Is there a bond in the 15tδ state of BH⁵⁺?

An electron in ℝ³ has H = −½Δ − 5/r_A − 1/r_B in atomic units, with A and B fixed R apart. In ξ = (r_A+r_B)/R and η = (r_B−r_A)/R, the level that becomes 15t in the united atom, 15tδ, has axial angular momentum m = 2, no node in ξ and 12 nodes in η. With its energy E(R), does W = E + 5/R have a well, or dip under its limit at infinite R?

Bounds are rounded outwards (lower ones down, upper ones up), with the well's depth rounded down and distances after "good to" up. The percentage comes from the printed numbers.

The levels 3dδ, 4fδ, … differ only in η nodes and never cross. At large R the first 12 go to A's n = 3 to 14, so 15tδ ends at −1/18 on B (in a tie B's state is lower, as it feels the larger neighbour), with n = 3 and parabolic numbers n₁ = 0, n₂ = 0. There W ≈ −1/18 + 180/R³ (uncertified), which repels at long range through the n = 3 state's quadrupole.

With E = −2p²/R², 2r_Ar_B(H−E) is the sum of X = −∂(ξ²−1)∂ + 4/(ξ²−1) + p²(ξ²−1) − 6Rξ on ξ > 1 and Y = −∂(1−η²)∂ + 4/(1−η²) + p²(1−η²) − 4Rη on |η| < 1. X's lowest eigenvalue α and Y's 13th β grow with p and cancel at the level, so 15tδ lies above a trial energy exactly when α + β > 0 there. On Laguerre and Legendre series, X and Y are diagonal plus a sum of squares. Dropping the squares beyond a cut gives exact floors under α and β, and zeroing the coefficients beyond it gives ceilings.
An uncertified scan of the curve suggests three distances, and their energies the trial value W = −0.03558, where p² = 2.5R + 0.01779R²:
R = 90, p² ≈ 369.10: α ≥ −471.6 and β ≥ 471.7, so α + β ≥ 0.1.
R = 100, p² ≈ 427.90: α ≤ −524.02 and β ≤ 523.91, so α + β ≤ −0.11.
R = 110, p² ≈ 490.26: α ≥ −577 and β ≥ 579, so α + β ≥ 2.
So W is under −0.03558 at 100 but above it at 90 and 110, and has a minimum between. Shorter cuts at N Laguerre and L Legendre terms show how many that takes:
N | L | W(90) ≥ | W(100) ≤ | W(110) ≥ | well? | time
3 | 23 | −0.057215 | −0.032646 | −0.108683 | undecided | 20 ms
3 | 26 | −0.041049 | −0.035091 | −0.057319 | undecided | 10 ms
3 | 29 | −0.037046 | −0.035511 | −0.045114 | undecided | 10 ms
3 | 32 | −0.036786 | −0.035591 | −0.036083 | undecided | 20 ms
4 | 35 | −0.035561 | −0.035610 | −0.034975 | yes | 20 ms
5 | 38 | −0.035545 | −0.035611 | −0.034959 | yes | 20 ms

Closer triples narrow it. W(94) is at least 8.0×10⁻⁵ under W(92) and 1.4×10⁻⁵ under W(96). W(94.6) is at least 5.2×10⁻⁷ under W(94.4) and 3.3×10⁻⁷ under W(94.8). W(94.62) is at least 4.6×10⁻⁹ under W(94.6) and 3.8×10⁻⁹ under W(94.64). So a minimum lies within 0.02 of 94.62, where W ≤ −0.035832.

Here are more enclosures along 15tδ. The kinetic energy T, and W's slope, which the virial theorem gives as −(W+T)/R from unrounded values, are uncertified.
R | E | W + 1/18 | T | slope
57 | [−0.0964, −0.0963] | [0.0468, 0.0470] | 0.113 | −0.0018
76 | [−0.09613, −0.09612] | [0.02521, 0.02523] | 0.0772 | −0.00062
94 | [−0.08902, −0.08901] | [0.01972, 0.01974] | 0.0371 | −1.4×10⁻⁵
111 | [−0.08000, −0.07999] | [0.02060, 0.02062] | 0.0354 | −3.9×10⁻⁶
150 | [−0.07343, −0.07342] | [0.01545, 0.01547] | 0.0593 | −0.00013
240 | [−0.0690, −0.0689] | [0.0073, 0.0075] | 0.0625 | −6.0×10⁻⁵

To cover the gaps between these points, note that the product RE falls as R grows, with slope −T. So a floor under E at R keeps W ≥ −0.0365 inwards as far as (RE + 5)/(−0.0365):
E(111) ≥ −0.08 gives RW ≥ −3.88, good to 106.4.
E(106.4) ≥ −0.0822 gives RW ≥ −3.74608, good to 102.7.
E(102.7) ≥ −0.0841 gives RW ≥ −3.63707, good to 99.7.
E(99.7) ≥ −0.08579 gives RW ≥ −3.553263, good to 97.4.
E(97.4) ≥ −0.0871 gives RW ≥ −3.48354, good to 95.5.
E(95.5) ≥ −0.08819 gives RW ≥ −3.422145, good to 93.8.
E(93.8) ≥ −0.08913 gives RW ≥ −3.360394, good to 92.1.
E(92.1) ≥ −0.09005 gives RW ≥ −3.293605, good to 90.3.
E(90.3) ≥ −0.09096 gives RW ≥ −3.213688, good to 88.1.
E(88.1) ≥ −0.092 gives RW ≥ −3.1052, good to 85.1.
E(85.1) ≥ −0.0933 gives RW ≥ −2.93983, good to 80.6.
E(80.6) ≥ −0.0949 gives RW ≥ −2.64894, good to 72.6.
E(72.6) ≥ −0.0969 gives RW ≥ −2.03494, good to 56.
E(56) ≥ −0.0961 gives RW ≥ −0.3816, good to 11.
E(11) ≥ −0.0806 gives RW ≥ 4.1134, good to 0.
That is 15 steps. W ≥ −0.036 takes 30 steps (0.5 s). W ≥ −0.035855 takes 81 steps (1.1 s).

So the least W for R ≤ 111 is in [−0.035855, −0.035832], a gap of 2.6% of the depth 0.000883 that comes next. Leaving the well outwards costs at least 0.000883 hartree, as W(111) ≥ −0.034949. Its bottom is at least 0.019 above −1/18, so this well is only metastable.